Magnetization steps of spins 1/2 on a ring of 7 linked tetrahedra

All 28 sites have spin s = 1/2. H = Σ J Sᵢ·Sⱼ over 49 bonds:
J = 2 on 1–28, 4–5, 8–9, 12–13, 16–17, 20–21, 24–25
J = 1 on 1–2, 1–3, 1–4, 2–3, 2–4, 3–4, 5–6, 5–7, 5–8, 6–7, 6–8, 7–8, 9–10, 9–11, 9–12, 10–11, 10–12, 11–12, 13–14, 13–15, 13–16, 14–15, 14–16, 15–16, 17–18, 17–19, 17–20, 18–19, 18–20, 19–20, 21–22, 21–23, 21–24, 22–23, 22–24, 23–24, 25–26, 25–27, 25–28, 26–27, 26–28, 27–28
Bound the lowest energy E(S) of each total spin. With M the total Sᶻ, which M are provably the ground state's in H − hM?

Bounds on E(S) are rounded outwards (lower ones down, upper ones up). Gaps, steps and percentages come from the printed numbers.

The polarized state has E(14) = 42×0.25 + 7×0.5 = 14. A magnon Σ uᵢS⁻ᵢ lowers this by ε if εuᵢ = Σⱼ J sⱼ(uᵢ − uⱼ). Here Σⱼ J sⱼ is 2.5 on {1,4,5,8,9,12,13,16,17,20,21,24,25,28} and 1.5 on {2,3,6,7,10,11,14,15,18,19,22,23,26,27}, which leads to ε(ε − 2)¹⁴(ε − 4)(ε⁶ − 12ε⁵ + (103/2)ε⁴ − 92ε³ + (119/2)ε² − 14ε + 7/8)² = 0. The largest ε is 4. Magnons are bosons whose hard cores and SᶻSᶻ repulsion (J > 0) only raise the energy, so E(14 − k) ≥ 14 − 4k, and ε is the saturation field. A mode with this ε has u = 1 on {1,5,9,13,17,21,25} and −1 on {4,8,12,16,20,24,28}, and 0 elsewhere.

For S = 7, split H − M into solvable pieces and their symmetry images, whose minima add up to a lower bound. S(A) sums the spins on the sites A, and a ⊗ b → c gives the sizes of two spins and of their sum. M′ is a piece's own M:
  2 S₁·S₂₈ is least at 1/2 ⊗ 1/2 → 0: 2×(−0.75) = −1.5; likewise S₄·S₅, S₈·S₉, S₁₂·S₁₃, S₁₆·S₁₇, S₂₀·S₂₁ and S₂₄·S₂₅
  0.5 S(1,2,3,4)² − M′ is least at spin 0: 0.5×0 − 1×0 = 0 [7 images]
The pieces' fields total 1 on every site. Subtract the squares' s(s+1) terms, 10.5. The sum is −7×1.5 − 10.5 = −21, so at M = S, E(S) ≥ −21 + S.

A moment bound minimizes ⟨H⟩ requiring only ⟨O†O⟩ ≥ 0 for spin polynomials O of a given degree, and that S² acts as S(S+1) in the moments used. From degree 2 it also uses two facts about a sector's lowest state: ⟨[H, Sᵢ·Sⱼ×Sₖ]⟩ = 0, and ⟨[O, [H, O]]⟩ ≥ 0 for O = Σ c Sᵢ·Sⱼ. At S = 7 the sizes are 21 (<0.1 s) and 1577 (16 s) moments. Certified bounds on E(S), with the pieces retuned for each S:
S | multiplets | magnons ≥ | pieces ≥ | degree 1 ≥ | degree 2 ≥ | trial ≤
13 | 27 | 10.000 | 10.000 | −7.734 | 9.999 | 10.000
12 | 350 | 6.000 | 6.000 | −9.839 | 5.984 | 6.062
11 | 2898 | 2.000 | 2.000 | −11.572 | 2.057 | 2.267
10 | 17,199 | −2.000 | −2.000 | −13.143 | −1.621 | −1.288
9 | 77,805 | −6.000 | −6.000 | −14.572 | −4.885 | −4.526
8 | 278,460 | −10.000 | −10.000 | −15.858 | −7.824 | −7.449
7 | 807,300 | −14.000 | −14.000 | −17.001 | −10.300 | −10.207
6 | 1,924,065 | −18.000 | −15.000 | −18.001 | −11.551 | −11.335
5 | 3,798,795 | −22.000 | −16.000 | −18.858 | −12.651 | −12.441
4 | 6,216,210 | −26.000 | −17.000 | −19.572 | −13.626 | −13.309
3 | 8,351,070 | −30.000 | −18.000 | −20.143 | −14.464 | −14.196
2 | 8,947,575 | −34.000 | −19.000 | −20.572 | −15.149 | −14.952
1 | 7,020,405 | −38.000 | −20.000 | −20.858 | −15.680 | −15.574
0 | 2,674,440 | −42.000 | −21.000 | −21.001 | −16.128 | −15.312

Relative to the spectrum's width, about 14 + 15.574 = 29.574, the worst gaps to the trial energies are 90% for magnons (at S = 0), 19% for pieces (at S = 0), 60% for degree 1 (at S = 13) and 2.8% for degree 2 (at S = 0).

M = S is lowest wherever its trial energy − hS is below the lower bound − hS′ of every other spin S′. That proves these steps below saturation:
  M = 7 between h = −10.207 + 11.551 = 1.344 and −7.824 + 10.207 = 2.383
This, at 1/2 of the full M, spans 26% of the saturation field. The table leaves M = 0, 1, 2, 3, 4, 5, 6, 8, 9, 10, 11, 12 and 13 undecided.